Testing the correlations of five spins 1

Let Cᵢⱼ = ⟨Sᵢ·Sⱼ⟩, with ħ = 1. Does any state have these values?
  (a) C₁₂ = −0.6, C₁₃ = −1, C₁₄ = −0.8, C₁₅ = −0.4, C₂₃ = −0.9, C₂₄ = −0.5, C₂₅ = −1.1, C₃₄ = 0.7, C₃₅ = −0.1, C₄₅ = 0.6
  (b) C₁₂ = −0.1, C₁₃ = −0.3, C₁₄ = −1, C₁₅ = −1.4, C₂₃ = −1, C₂₄ = −0.7, C₂₅ = −0.6, C₃₄ = −1.5, C₃₅ = −0.2, C₄₅ = −0.4
  (c) C₁₂ = −0.7, C₁₃ = 0.3, C₁₄ = −1.5, C₁₅ = 0.4, C₂₃ = −0.6, C₂₄ = 0.2, C₂₅ = −1.3, C₃₄ = −0.4, C₃₅ = 0.3, C₄₅ = −1.3
  (d) C₁₂ = −0.1, C₁₃ = −0.5, C₁₄ = −0.6, C₁₅ = −0.2, C₂₃ = −1.4, C₂₄ = −1.5, C₂₅ = 0, C₃₄ = −0.1, C₃₅ = −0.8, C₄₅ = 0.6

(a) Each lies in a pair's range, [−2, 1]. The total spin S of a group fixes Σ Sᵢ·Sⱼ over its pairs at [S(S+1) − Σ s(s+1)]/2, and two groups with largest spins a ≥ b have a scalar product of at least −b(a + 1). So sums of C have floors, which the tables test on each group of sites.

For three sites, the sum over all pairs is at least (0 − 3·2)/2, at S = 0. The sum from each site in turn to the rest, such as C₁₂ + C₁₃, is at least (−1)·3.
sites | all pairs ≥ −3 | each site with the rest ≥ −3
1 2 3 | −2.5 | −1.6, −1.5, −1.9
1 2 4 | −1.9 | −1.4, −1.1, −1.3
1 2 5 | −2.1 | −1, −1.7, −1.5
1 3 4 | −1.1 | −1.8, −0.3, −0.1
1 3 5 | −1.5 | −1.4, −1.1, −0.5
1 4 5 | −0.6 | −1.2, −0.2, 0.2
2 3 4 | −0.7 | −1.4, −0.2, 0.2
2 3 5 | −2.1 | −2, −1, −1.2
2 4 5 | −1 | −1.6, 0.1, −0.5
3 4 5 | 1.2 | 0.6, 1.3, 0.5

For four sites, the sum over all pairs is at least (0 − 4·2)/2, at S = 0. The sum from each site in turn to the rest, such as C₁₂ + C₁₃ + C₁₄, is at least (−1)·4. The three ways of splitting them into two pairs give sums such as C₁₃ + C₁₄ + C₂₃ + C₂₄, of at least (−2)·3.
sites | all pairs ≥ −4 | each site with the rest ≥ −4 | two against two ≥ −6
1 2 3 4 | −3.1 | −2.4, −2, −1.2, −0.6 | −3.2, −1.6, −1.4
1 2 3 5 | −4.1 | −2, −2.6, −2, −1.6 | −3.4, −2, −2.8
1 2 4 5 | −2.8 | −1.8, −2.2, −0.7, −0.9 | −2.8, −0.9, −1.9
1 3 4 5 | −1 | −2.2, −0.4, 0.5, 0.1 | −0.6, −0.1, −1.3
2 3 4 5 | −1.3 | −2.5, −0.3, 0.8, −0.6 | −1, −0.7, −0.9

So no state has them: C₁₂ + C₁₃ + C₁₅ + C₂₃ + C₂₅ + C₃₅ = −0.6 − 1 − 0.4 − 0.9 − 1.1 − 0.1 = −4.1 is 2.5% beyond its floor.

(b) Each lies in a pair's range, [−2, 1].

sites | all pairs ≥ −3 | each site with the rest ≥ −3
1 2 3 | −1.4 | −0.4, −1.1, −1.3
1 2 4 | −1.8 | −1.1, −0.8, −1.7
1 2 5 | −2.1 | −1.5, −0.7, −2
1 3 4 | −2.8 | −1.3, −1.8, −2.5
1 3 5 | −1.9 | −1.7, −0.5, −1.6
1 4 5 | −2.8 | −2.4, −1.4, −1.8
2 3 4 | −3.2 | −1.7, −2.5, −2.2
2 3 5 | −1.8 | −1.6, −1.2, −0.8
2 4 5 | −1.7 | −1.3, −1.1, −1
3 4 5 | −2.1 | −1.7, −1.9, −0.6

So no state has them: C₂₃ + C₂₄ + C₃₄ = −1 − 0.7 − 1.5 = −3.2 is 6.7% beyond its floor.

(c) Each lies in a pair's range, [−2, 1].

sites | all pairs ≥ −3 | each site with the rest ≥ −3
1 2 3 | −1 | −0.4, −1.3, −0.3
1 2 4 | −2 | −2.2, −0.5, −1.3
1 2 5 | −1.6 | −0.3, −2, −0.9
1 3 4 | −1.6 | −1.2, −0.1, −1.9
1 3 5 | 1 | 0.7, 0.6, 0.7
1 4 5 | −2.4 | −1.1, −2.8, −0.9
2 3 4 | −0.8 | −0.4, −1, −0.2
2 3 5 | −1.6 | −1.9, −0.3, −1
2 4 5 | −2.4 | −1.1, −1.1, −2.6
3 4 5 | −1.4 | −0.1, −1.7, −1

For four sites, the sum over all pairs is at least (0 − 4·2)/2, at S = 0. The sum from each site in turn to the rest, such as C₁₂ + C₁₃ + C₁₄, is at least (−1)·4. The three ways of splitting them into two pairs give sums such as C₁₃ + C₁₄ + C₂₃ + C₂₄, of at least (−2)·3.
sites | all pairs ≥ −4 | each site with the rest ≥ −4 | two against two ≥ −6
1 2 3 4 | −2.7 | −1.9, −1.1, −0.7, −1.7 | −1.6, −3.2, −0.6
1 2 3 5 | −1.6 | 0, −2.6, 0, −0.6 | −1.2, −0.6, −1.4
1 2 4 5 | −4.2 | −1.8, −1.8, −2.6, −2.2 | −2.2, −1.4, −4.8
1 3 4 5 | −2.2 | −0.8, 0.2, −3.2, −0.6 | −1.2, −1, −2.2
2 3 4 5 | −3.1 | −1.7, −0.7, −1.5, −2.3 | −1.2, −3.6, −1.4

So no state has them: C₁₂ + C₁₄ + C₁₅ + C₂₄ + C₂₅ + C₄₅ = −0.7 − 1.5 + 0.4 + 0.2 − 1.3 − 1.3 = −4.2 is 5.0% beyond its floor.

(d) Each lies in a pair's range, [−2, 1].

sites | all pairs ≥ −3 | each site with the rest ≥ −3
1 2 3 | −2 | −0.6, −1.5, −1.9
1 2 4 | −2.2 | −0.7, −1.6, −2.1
1 2 5 | −0.3 | −0.3, −0.1, −0.2
1 3 4 | −1.2 | −1.1, −0.6, −0.7
1 3 5 | −1.5 | −0.7, −1.3, −1
1 4 5 | −0.2 | −0.8, 0, 0.4
2 3 4 | −3 | −2.9, −1.5, −1.6
2 3 5 | −2.2 | −1.4, −2.2, −0.8
2 4 5 | −0.9 | −1.5, −0.9, 0.6
3 4 5 | −0.3 | −0.9, 0.5, −0.2

sites | all pairs ≥ −4 | each site with the rest ≥ −4 | two against two ≥ −6
1 2 3 4 | −4.2 | −1.2, −3, −2, −2.2 | −4, −2.2, −2.2
1 2 3 5 | −3 | −0.8, −1.5, −2.7, −1 | −2.1, −2.5, −1.4
1 2 4 5 | −1.8 | −0.9, −1.6, −1.5, 0.4 | −2.3, −1.2, −0.1
1 3 4 5 | −1.6 | −1.3, −1.4, −0.1, −0.4 | −1.7, −0.2, −1.3
2 3 4 5 | −3.2 | −2.9, −2.3, −1, −0.2 | −2.4, −0.9, −3.1

So no state has them: C₁₂ + C₁₃ + C₁₄ + C₂₃ + C₂₄ + C₃₄ = −0.1 − 0.5 − 0.6 − 1.4 − 1.5 − 0.1 = −4.2 is 5.0% beyond its floor.